Weighted clusters for the transverse-field Ising ferromagnet on a modulated honeycomb lattice, J = (−1, −1, −0.8, −0.2), h = 2

Spins 1/2 with Pauli matrices X, Y, Z sit on an infinite honeycomb lattice with a periodic pattern of couplings. Its 2D cell has four sites (A1, A2, B1, B2), and B1(−1,0) is B1 shifted by (−1,0) cells. Each cell's six bonds form four symmetry classes:
class 1, J₁ = −1: A1–A2 (making dimers)
class 2, J₂ = −1: A1–B1(−1,0), A2–B2 (making dimers)
class 3, J₃ = −0.8: A1–B1, A2–B2(−1,0) (making dimers)
class 4, J₄ = −0.2: B1–B2(0,−1) (making dimers)
H = Σ J ZᵢZⱼ − h Σ Xᵢ counts each bond once, with h = 2. Bound the ground-state energy per site, e.

Bounds are rounded outwards (lower ones down, upper ones up). Unless stated otherwise, gaps and percentages come from the printed numbers.

Let z₁, z₂, z₃, z₄ be the means of ⟨ZZ⟩ over each class and x(A), x(B) those of ⟨X⟩ over each letter's sites. Then e = −0.25 z₁ − 0.5 z₂ − 0.4 z₃ − 0.05 z₄ − x(A) − x(B). A site's X term anticommutes with its half of its bonds, of norm 1.4 at an A site and 1 at a B site. Their squares add, so e ≥ −(1/2)√(2² + 1.4²) − (1/2)√(2² + 1²) ≥ −2.3387.

Any state bounds e from above. These repeat a unit along the given cell vectors, perhaps with commuting or disjoint gates on top, so that interval arithmetic can evaluate them on the infinite lattice.
optimized unit | repeated by | e ≤
four unentangled spins | (1,0) (0,1) | −2.0386
four spins with 6 commuting gates exp(−iθSᶻSᶻ), one a bond, in local axes | (1,0) (0,1) | −2.1259
one 16-site cluster | (3,−1) (1,1) | −2.1281
one 16-site cluster joined by two 4-site gates | (2,1) (2,−1) | −2.1388

For Anderson's cluster bound, spread one cell's total couplings, −1 for z₁, −2 for z₂, −1.6 for z₃, −0.2 for z₄, −4 for x(A) and −4 for x(B), over the matching terms in a cluster, to make an operator W. Averaged over its symmetry copies, ⟨W⟩ = 4e in the ground state, so e ≥ λ/4 for its lowest eigenvalue λ. The weights can be tuned, and other terms added with weights that cancel over equivalent places, since neither changes that average. These are four of 34 clusters tried with tuned weights, each the best trade-off of bound and simplicity in its size range, except II, picked as a weaker contrast:
I, a class-3 bond with its four neighbours and one further site: A1, B1, A1(1,0), B1(−1,0), A2, B2(0,−1), B2
II, a hexagon with two of its six neighbours: A1, B1, B2(0,−1), A2(0,−1), B2(−1,−1), B1(−1,0), A2, A1(0,−1)
III, A1 with its three neighbours and five further sites: A1, A2, B1(−1,0), B1, B2(−1,0), B2, A1(−1,0), A1(1,0), B2(0,−1)
IV, a hexagon with four of its six neighbours: A1, A2, B2, A2(1,0), A1(1,0), B1, B1(−1,0), B2(1,0), B1(0,1), B2(0,−1)

The table has certified lower bounds on e, with the number of free weights in brackets. The gap is from a row's best bound to the best trial state's energy, relative to that energy's magnitude, 2.1388.
cluster | sites | bonds by class | equal weights | tuned weights | added pair terms | added three-site terms | gap | seconds
I | 7 | 1+3+1+1 | −2.2649 | −2.1632 (7) | −2.1588 (17) | −2.1587 (45) | 0.93% | 0.4
II | 8 | 2+2+2+2 | −2.2408 | −2.1858 (2) | none free | none free | 2.2% | 0.1
III | 9 | 1+3+3+1 | −2.2308 | −2.1540 (11) | −2.1521 (40) | not run | 0.62% | 1
IV | 10 | 2+4+2+2 | −2.2183 | −2.1563 (4) | −2.1511 (9) | −2.1511 (23) | 0.58% | 2
On IV, tuned weights close 78% of the gap from −2.2183, added pair terms 6.5% and added three-site terms none. The 7 sites of I beat the 8 of II by 0.0271.

Number the sites of III from 1 to 9. Each row's terms share its weight evenly.
for | terms | equal weight | mean in a ground state of that W | tuned weight
z₁ | 1–2 | −1 | 0.546 | −1
z₂ | 1–3 | −2/3 | 0.438 | −1.1
z₂ | 2–6 | −2/3 | 0.420 | −0.3
z₂ | 4–8 | −2/3 | 0.370 | −0.6
z₃ | 1–4 | −8/15 | 0.383 | −1.1
z₃ | 2–5 | −8/15 | 0.355 | −0.2
z₃ | 3–7 | −8/15 | 0.309 | −0.3
z₄ | 4–9 | −0.2 | 0.142 | −0.2
x(A) | 1 | −1 | 0.734 | −2.7
x(A) | 2 | −1 | 0.743 | −1.1
x(A) | 7 | −1 | 0.949 | 0
x(A) | 8 | −1 | 0.926 | −0.2
x(B) | 3 | −0.8 | 0.854 | −1.3
x(B) | 4 | −0.8 | 0.853 | −2.3
x(B) | 5 | −0.8 | 0.929 | −0.1
x(B) | 6 | −0.8 | 0.899 | −0.2
x(B) | 9 | −0.8 | 0.989 | −0.1
Equal weights let x(A) be 0.734 on site 1 but 0.949 on the equivalent site 7. Tuning gives these two terms the weights −2.7 and 0, and both means become 0.885 in a mixture of the tuned W's lowest states. With these rounded weights, interval Cholesky factorization proves W ≥ −8.6186, so e ≥ −2.1547. The table's −2.1540 comes from a separate certificate, with the weights tuned to seven decimals.

That optimum still tells apart operators that the lattice makes equivalent. Added terms equalize the sets (a) and (b) in turn, each the best of up to four tried, using three of the 29 further free weights.
set | added terms | mean just before its turn | weight
(a) | Z₃Z₄ | 0.152 | −0.066
(a) | Z₅Z₆ | 0.261 | 0.066
(b) | Z₁Z₆ | 0.173 | −0.046
(b) | Z₂Z₃ | 0.185 | 0.023
(b) | Z₅Z₇ | 0.286 | 0.023
The 17 earlier weights are now −1, −1.026, −0.34, −0.634, −1.054, −0.264, −0.282, −0.2, −2.58, −1.247, 0, −0.173, −1.396, −2.383, 0, −0.14, −0.081. With this rounding, W ≥ −8.6095, so e ≥ −2.1524, a gain of 0.0023. With unrounded weights, the two steps bring 66% and 34% of the gain. The table's −2.1521 comes from a separate certificate, with all 40 free weights tuned to seven decimals.

The best lower bound is the table's entry for IV with added pair terms, whose certificate isn't printed. So −2.1511 ≤ e ≤ −2.1388, which is 0.1002 to 0.1125 below the unentangled state's −2.0386. Quantum Monte Carlo on 960 sites at temperature 1/10 gives an uncertified −2.1417 ± 0.0006.
uncertified mean | optimum of cluster IV | best trial state | difference × coefficient in e
z₁ | 0.3023 | 0.2761 | 0.0066
z₂ | 0.3039 | 0.2660 | 0.0190
z₃ | 0.2732 | 0.2217 | 0.0206
z₄ | 0.1306 | 0.0000 | 0.0065
x(A) | 0.8871 | 0.9077 | −0.0206
x(B) | 0.9206 | 0.9404 | −0.0198
The last column adds up to 0.0123, which is cluster IV's gap.

Retuning cluster III, without added terms, at other values of h gives these bounds, beside some of its uncertified means:
h | e ≥ | x(A) | x(B)
0.5 | −1.2539 | 0.18 | 0.25
1 | −1.4213 | 0.41 | 0.51
1.5 | −1.7308 | 0.73 | 0.80
2.5 | −2.6175 | 0.94 | 0.96
3 | −3.0957 | 0.96 | 0.97
4 | −4.0703 | 0.98 | 0.99
Used as a trial state at another h, the original ground state has energy e + (−0.5 x(A) − 0.5 x(B))(h − 2), which can't be below that row's bound. Since e ≤ −2.1388, h = 3 gives 0.5 x(A) + 0.5 x(B) ≤ (−3.0957 + 2.1388)/(−1) ≤ 0.957 and h = 1.5 gives 0.5 x(A) + 0.5 x(B) ≥ (−1.7308 + 2.1388)/0.5 ≥ 0.816.